Is the CCSD density matrix that of any state? The formamidinium ion (H₂NCHNH₂⁺) with its H1–N1–C–N2 dihedral at 110°, (6e, 5o)

The model geometry is planar C2v, with these bond lengths in Å: each C–N 1.31; N1–H1, N2–H4 1.01; N1–H2, N2–H5 1.01; C–H3 1.09. Angles: N2–C–N1 126°, H1–N1–C 120°, H2–N1–C 123°. Dihedral: N2–C–N1–H1 180°. From there the two halves turn rigidly about C–N1, until the dihedral H1–N1–C–N2 is 110°. H is the Coulomb Hamiltonian of 6 electrons in the 5 natural orbitals of a singlet CASSCF/cc-pVDZ solution, with 9 inner orbitals kept full. This finite model is defined by its integrals in double precision, and its lower bounds say nothing about the continuum.

Orbitals (main atomic weights):
1: π(C–N1); N1 2p 82%, C 2p 9%
2: σ(C–N1); N1 2p 45%, C 2p 32%
3: π(C–N2); N2 2p 71%, C 2p 26%
4: π*(C–N2); C 2p 62%, N2 2p 27%
5: σ*(C–N1); C 2p 30%, N1 2p 28%, C 2s 22%

The determinant Φ with occupations |22200⟩ lies at −149.4370 hartree. E is H's lowest singlet eigenvalue, in millihartree (mEh) from there, and −E will be called the correlation energy. Which positivity conditions do the CCSD moments break, and does that take the CCSD energy below E?

Energy bounds are rounded outwards (lower ones down, upper ones up), and the Hartree–Fock, MP2, CCSD and CCSD(T) energies towards E. The bounds' gaps, and the percentages that follow, come from the printed numbers.

⟨H⟩ is linear in the one- and two-electron density matrices (the moments), so its minimum under conditions that every state obeys is a lower bound, here certified in interval arithmetic. The minimizing moments are called the optimum. With annihilators a, occupations n = a†a and their total N, ⟨B†B⟩ ≥ 0 for any linear combination B of monomials aa (D), a†a† (Q) or a†a (G). For aaa (T1) or a†aa (T2), the three-electron terms cancel in ⟨B†B + BB†⟩ ≥ 0. The moments are spin-invariant, and obey the sum rules ⟨X(N − 6)⟩ = ⟨XS_z⟩ = 0 for X = 1 or a†a.

Full CI (50 singlet functions) gives a state Ψ with the leading weights |22200⟩ 0.966, |22020⟩ 0.024, |20202⟩ 0.0048, |11211⟩ 0.0032, |02220⟩ 0.00064, |21111⟩ 0.00029. Ψ proves E ≤ −44.383 and is numerically exact, so a lower bound's gap to that is its own slack. MP2, CCSD (iterated from the CISD amplitudes) and CCSD(T) are floating-point values for the same H, on the restricted Hartree–Fock solution that Φ relaxes to. Its HOMO–LUMO gap is 0.69 hartree. In mEh from Φ, it lies at −0.774, MP2 at −30.091, CCSD at −44.132 and CCSD(T) at −44.332.

The CCSD moments are symmetrized matrix elements between its left (Λ) and right states. They obey the sum rules and give its energy, but since the two states differ, squares need not be positive. Like the optima, they are uncertified. In this selection, n with no arrow counts both spins.
rounded mean of | Ψ | CCSD | DQG+T1+T2 | DQG
n₁ | 1.995 | 1.996 | 1.995 | 1.994
n₂ | 1.986 | 1.987 | 1.986 | 1.986
n₃ | 1.951 | 1.951 | 1.951 | 1.950
n₄ | 0.054 | 0.053 | 0.054 | 0.055
n₅ | 0.014 | 0.014 | 0.014 | 0.015
a†₄↑a†₄↓a₃↓a₃↑ | −0.154 | −0.154 | −0.154 | −0.155
a†₅↑a†₅↓a₂↓a₂↑ | −0.070 | −0.070 | −0.070 | −0.071
a†₄↑a†₄↓a₁↓a₁↑ | −0.025 | −0.023 | −0.025 | −0.025

An eigenvalue is the least value of a condition's mean square over B with coefficients of norm 1. For the CCSD moments:
condition | eigenvalue | its operator B
D | above −10⁻⁵ | –
Q | −0.00001 | 0.66 a†₃↑a†₃↓ + 0.51 a†₁↑a†₁↓ − 0.50 a†₂↑a†₂↓ + 0.13 a†₁↑a†₃↓ − 0.13 a†₁↓a†₃↑ + …
G | −0.00001 | 0.83 a†₂↑a₅↓ − 0.44 a†₁↑a₄↓ − 0.33 a†₃↑a₄↓ + …
T1 | −0.00002 | 0.86 a₅↓a₅↑a₁↑ + 0.39 a₅↓a₄↑a₂↑ − 0.30 a₅↑a₄↑a₂↓ + …
T2 | −0.00005 | 0.55 a†₂↑a₅↑a₁↑ + 0.44 n₄↓a₄↑ + 0.43 a†₂↓a₅↓a₁↑ + 0.25 n₅↓a₄↑ + 0.24 n₅↑a₄↑ + …

CCSD violates T1, for example on orbitals 1 [π(C–N1)], 2 [σ(C–N1)], 4 [π*(C–N2)] and 5 [σ*(C–N1)]. Take B₁ = a₂↓a₂↑a₁↑, B₂ = a₅↓a₅↑a₁↑ and B₃ = a₅↑a₄↑a₂↓ (braces are anticommutators).
rounded mean of | Ψ | CCSD
{B₁†, B₁} = n₁↑n₂↑n₂↓ + (1−n₁↑)(1−n₂↑)(1−n₂↓) = 1 − n₁↑ − n₂↑ − n₂↓ + n₁↑n₂↑ + n₁↑n₂↓ + n₂↑n₂↓ | 0.990654 | 0.990951
{B₂†, B₂} = n₁↑n₅↑n₅↓ + (1−n₁↑)(1−n₅↑)(1−n₅↓) | 0.005542 | 0.005446
{B₃†, B₃} = n₂↓n₄↑n₅↑ + (1−n₂↓)(1−n₄↑)(1−n₅↑) | 0.001185 | 0.001082
{B₁†, B₂} = [n₁↑ + (1−n₁↑)]a†₂↑a†₂↓a₅↓a₅↑ = a†₂↑a†₂↓a₅↓a₅↑ | −0.069661 | −0.069792
{B₁†, B₃} = [n₂↓ + (1−n₂↓)]a†₁↑a†₂↑a₅↑a₄↑ = a†₁↑a†₂↑a₅↑a₄↑ | −0.023483 | −0.022895
{B₂†, B₃} = −[n₅↑ + (1−n₅↑)]a†₁↑a†₅↓a₄↑a₂↓ = −a†₁↑a†₅↓a₄↑a₂↓ | 0.002259 | 0.002167
For B = B₁ + 20B₂ − 20B₃, the last column gives ⟨B†B + BB†⟩ = 0.990951 + 400×0.005446 + 400×0.001082 − 40×0.069792 + 40×0.022895 − 800×0.002167 = −0.007329, against 0.027134 in Ψ.

CCSD violates T2, for example on orbitals 1 [π(C–N1)], 2 [σ(C–N1)], 3 [π(C–N2)], 4 [π*(C–N2)] and 5 [σ*(C–N1)]. Take B₁ = a†₅↓a₂↑a₁↑, B₂ = a†₄↓a₃↑a₁↑, B₃ = a†₂↓a₅↑a₁↑ and B₄ = a†₅↓a₅↑a₄↑, with {B₂†, B₄} = 0.
rounded mean of | Ψ | CCSD
{B₁†, B₁} = n₁↑n₂↑(1−n₅↓) + (1−n₁↑)(1−n₂↑)n₅↓ = n₅↓ + n₁↑n₂↑ − n₁↑n₅↓ − n₂↑n₅↓ | 0.990718 | 0.991017
{B₂†, B₂} = n₁↑n₃↑(1−n₄↓) + (1−n₁↑)(1−n₃↑)n₄↓ | 0.971164 | 0.971653
{B₃†, B₃} = n₁↑(1−n₂↓)n₅↑ + (1−n₁↑)n₂↓(1−n₅↑) | 0.005607 | 0.005513
{B₄†, B₄} = n₄↑n₅↑(1−n₅↓) + (1−n₄↑)(1−n₅↑)n₅↓ | 0.001181 | 0.001083
{B₁†, B₂} = −[n₁↑ + (1−n₁↑)]a†₂↑a†₄↓a₅↓a₃↑ = −a†₂↑a†₄↓a₅↓a₃↑ | 0.001839 | 0.001884
{B₁†, B₃} = −[n₁↑ + (1−n₁↑)]a†₂↑a†₂↓a₅↓a₅↑ = −a†₂↑a†₂↓a₅↓a₅↑ | 0.069661 | 0.069792
{B₁†, B₄} = [(1−n₅↓) + n₅↓]a†₁↑a†₂↑a₅↑a₄↑ = a†₁↑a†₂↑a₅↑a₄↑ | −0.023483 | −0.022895
{B₂†, B₃} = −[n₁↑ + (1−n₁↑)]a†₂↓a†₃↑a₅↑a₄↓ = −a†₂↓a†₃↑a₅↑a₄↓ | 0.008181 | 0.008249
{B₃†, B₄} = [n₅↑ + (1−n₅↑)]a†₁↑a†₅↓a₄↑a₂↓ = a†₁↑a†₅↓a₄↑a₂↓ | −0.002259 | −0.002167
For B = 5B₁ + B₂ − 100B₃ − 98B₄, the last column gives ⟨B†B + BB†⟩ = 25×0.991017 + 0.971653 + 10000×0.005513 + 9604×0.001083 + 10×0.001884 − 1000×0.069792 + 980×0.022895 − 200×0.008249 − 19600×0.002167 = −0.180850, against 0.609568 in Ψ.

The lower bounds L are:
conditions | L | gap over −E | seconds
DQ | −86.402 | 95% | 0.07
DQG | −45.373 | 2.2% | 0.1
DQG+T1 | −44.541 | 0.36% | 0.2
DQG+T1+T2 | −44.395 | 0.027% | 0.8
Each comes with an identity ⟨H⟩ − L = a sum of squares, which holds for any moments that obey the sum rules. Split by condition, the certificates found give, in mEh:
certificate | moments | D | Q | G | T1 | T2 | rounding | ⟨H⟩ − L
DQ | Ψ | 6.641 | 35.376 | – | – | – | 0.002 | 42.019
DQ | CCSD | 6.567 | 35.703 | – | – | – | 0.000 | 42.270
DQG | Ψ | 0.049 | 0.318 | 0.622 | – | – | 0.001 | 0.990
DQG | CCSD | 0.048 | 0.348 | 0.846 | – | – | −0.001 | 1.241
DQG+T1 | Ψ | 0.000 | 0.012 | 0.103 | 0.041 | – | 0.002 | 0.158
DQG+T1 | CCSD | 0.000 | 0.019 | 0.301 | 0.089 | – | 0.000 | 0.409
DQG+T1+T2 | Ψ | 0.000 | 0.000 | 0.000 | 0.000 | 0.010 | 0.002 | 0.012
DQG+T1+T2 | CCSD | 0.000 | 0.005 | 0.000 | 0.004 | 0.254 | 0.000 | 0.263

CCSD is at least 0.251 mEh above E (about 0.57% of −E), although no state has its moments. CCSD(T) is at least 0.051 mEh above E (about 0.11% of −E). MP2 is at least 14.292 mEh above E (about 32% of −E).